Heat-bath dynamics of proper 4-colourings of a path

Each site of an infinite chain has one of the colours a, b, c, d. There may be no pair of equal neighbours. A configuration's weight has a factor 2 for each a. At rate 1 each site is redrawn given all the others. Bound the generator's gap Δ in equilibrium.

All bounds are rounded outwards (lower ones down, upper ones up). The percentage width comes from the printed bounds, as does the percentage after “at least”, which is rounded down.

Minus the generator is H = Σhᵢ, with projectors hᵢ = 1 − (conditional average over site i). In each context, with a dot for that site, the odds of a:b:c:d are
0:1:1:1 in a·a
0:0:1:1 in a·b b·a
0:1:0:1 in a·c c·a
0:1:1:0 in a·d d·a
2:0:1:1 in b·b
2:0:0:1 in b·c c·b
2:0:1:0 in b·d d·b
2:1:0:1 in c·c
2:1:0:0 in c·d d·c
2:1:1:0 in d·d
The moves connect all fillings of 2 or more sites, so only constants are invariant.

Path coupling gives Δ ≥ κ if a one-site difference between two copies always heals faster, by κ, than it spreads. The same update rule extends to forbidden configurations, so the copies may pass through those. The difference heals at rate 1, and spreads at the total variation by which it shifts a neighbour's law. When the site beyond is a, b, c, d, that is:
difference | either side | worst total
a/b | 1/3, 1/2, 2/3, 2/3 | 4/3
a/c | 1/3, 2/3, 1/2, 2/3 | 4/3
a/d | 1/3, 2/3, 2/3, 1/2 | 4/3
b/c | 1/2, 1/4, 1/4, 1/3 | 1
b/d | 1/2, 1/4, 1/3, 1/4 | 1
c/d | 1/2, 1/3, 1/4, 1/4 | 1
So κ = 1 − 4/3 = −1/3, which fails.

H² is H plus anticommutators, and only nearby ones can be negative. They obey {hᵢ,hⱼ} ≥ −c(hᵢ + hⱼ), with c the largest canonical correlation below 1 between the two sites, given the rest. The leading cases, one for each nonzero value:
context | joint weights | c²
a··a | [[0,0,0,0], [0,0,1,1], [0,1,0,1], [0,1,1,0]] | 1/4
a··b | [[0,0,0,0], [2,0,1,1], [2,0,0,1], [2,0,1,0]] | (36x − 1)(6x − 1) = 0, x = 1/6
b··b | [[0,0,2,2], [0,0,0,0], [2,0,0,1], [2,0,1,0]] | (9x − 1)(9x − 4) = 0, x = 4/9
b··c | [[0,2,0,2], [0,0,0,0], [2,1,0,1], [2,1,0,0]] | 144x² − 57x + 1 = 0, x = (19 + 3√33)/96
So c ≤ 2/3: H² ≥ (1 − 2c)H has coefficient −1/3 and fails.

The transfer matrix on a, b, c, d is [[0,1,1,1], [2,0,1,1], [2,1,0,1], [2,1,1,0]]. From (x + 1)²(x² − 2x − 6) = 0 its top eigenvalue is 1 + √7, with left vector (1, 0.6076, 0.6076, 0.6076) and right (1, 1.215, 1.215, 1.215). Unrounded, these give P(ab) = 0.104, P(ac) = 0.104, P(ad) = 0.104, P(ba) = 0.104, P(bc) = 0.0630, P(bd) = 0.0630, P(ca) = 0.104, P(cb) = 0.0630, P(cd) = 0.0630, P(da) = 0.104, P(db) = 0.0630, P(dc) = 0.0630, which add up to 1 before rounding.

Upper bounds. A test function Σₓe^(ikx)uₓ gives Δ ≤ f/S, its Dirichlet form over its variance, per site. Below, [w] is 1 where the string w occurs and 0 elsewhere. For u = [a] at k = π, f sums probability × rate × |change|² over one direction of each move that contributes: b(c→a)b 0.0173 × 1/2 × 1; b(c→a)d 0.0173 × 2/3 × 1; b(d→a)b 0.0173 × 1/2 × 1; b(d→a)c 0.0173 × 2/3 × 1; c(b→a)c 0.0173 × 1/2 × 1; c(b→a)d 0.0173 × 2/3 × 1; c(d→a)b 0.0173 × 2/3 × 1; c(d→a)c 0.0173 × 1/2 × 1; d(b→a)c 0.0173 × 2/3 × 1; d(b→a)d 0.0173 × 1/2 × 1; d(c→a)b 0.0173 × 2/3 × 1; d(c→a)d 0.0173 × 1/2 × 1. S is the Fourier sum of the covariances at all distances, and both come from unrounded values. The best few distinct bounds from each length of string, with k the best multiple of π/2 or π/3 for each u:
u | mean | covariance at distance 0, 1, … | k | S | f | Δ ≤
[a] | 0.311 | 0.214, −0.0967, 0.0437 | π | 0.567 | 0.121 | 0.214
[b] | 0.230 | 0.177, −0.0527, 0.0164 | π | 0.332 | 0.137 | 0.413
[a] − [b] | 0.0814 | 0.534, −0.214, 0.0891 | π | 1.277 | 0.3386 | 0.266
[b] − [c] | 0 | 0.459, −0.126, 0.0346 | π | 0.807 | 0.371 | 0.460
[ab] | 0.104 | 0.0929, −0.0107, 0.00485 | π | 0.1321 | 0.09995 | 0.757
[bc] | 0.0630 | 0.0590, −0.00397, 0.000771 | π | 0.0684 | 0.0774 | 1.14
Optimizing u on 2, 3, 4, 5 sites (8, 24, 72, 216 parameters, 0.3 s) gives Δ ≤ 0.214, 0.19141, 0.19100, 0.19097 at k = π.

Lower bounds. Let εₘ be the least nonzero level of m consecutive terms with the worst fixed boundary. Terms more than 1 apart commute, so their products are ≥ 0, and ‖h‖ ≤ 1. Squaring the block and adding its translates, as Knabe did, then gives Δ ≥ (mεₘ − 1)/(m − 1). Gosset and Mozgunov's weights j(m + 1 − j) on the terms give (35/32)(ε₅ − 1/7) at m = 5. A semidefinite program also finds a γ for which H² − γH splits into positive m-term pieces and positive distant products, so Δ ≥ γ.
m | largest matrix | εₘ ≥ | that boundary | Knabe | Gosset–Mozgunov | unknowns in the program | γ | seconds
2 | 7 | 1/3 | b…b | none | none | 24 | fails (≈ −0.33) | 0.03
3 | 21 | 0.2958 | b…c | none | none | 312 | 0.139 | 0.2
4 | 61 | 0.2627 | b…b | 0.0169 | 0.0746 | 3120 | 0.19062 | 9
5 | 183 | 0.2465 | b…c | 0.0581 | 0.113 | – | not run | 0.3

So 0.19062 ≤ Δ ≤ 0.19097, a width of 0.18% of the upper bound. The level ε₅ exceeds Δ by at least 29%.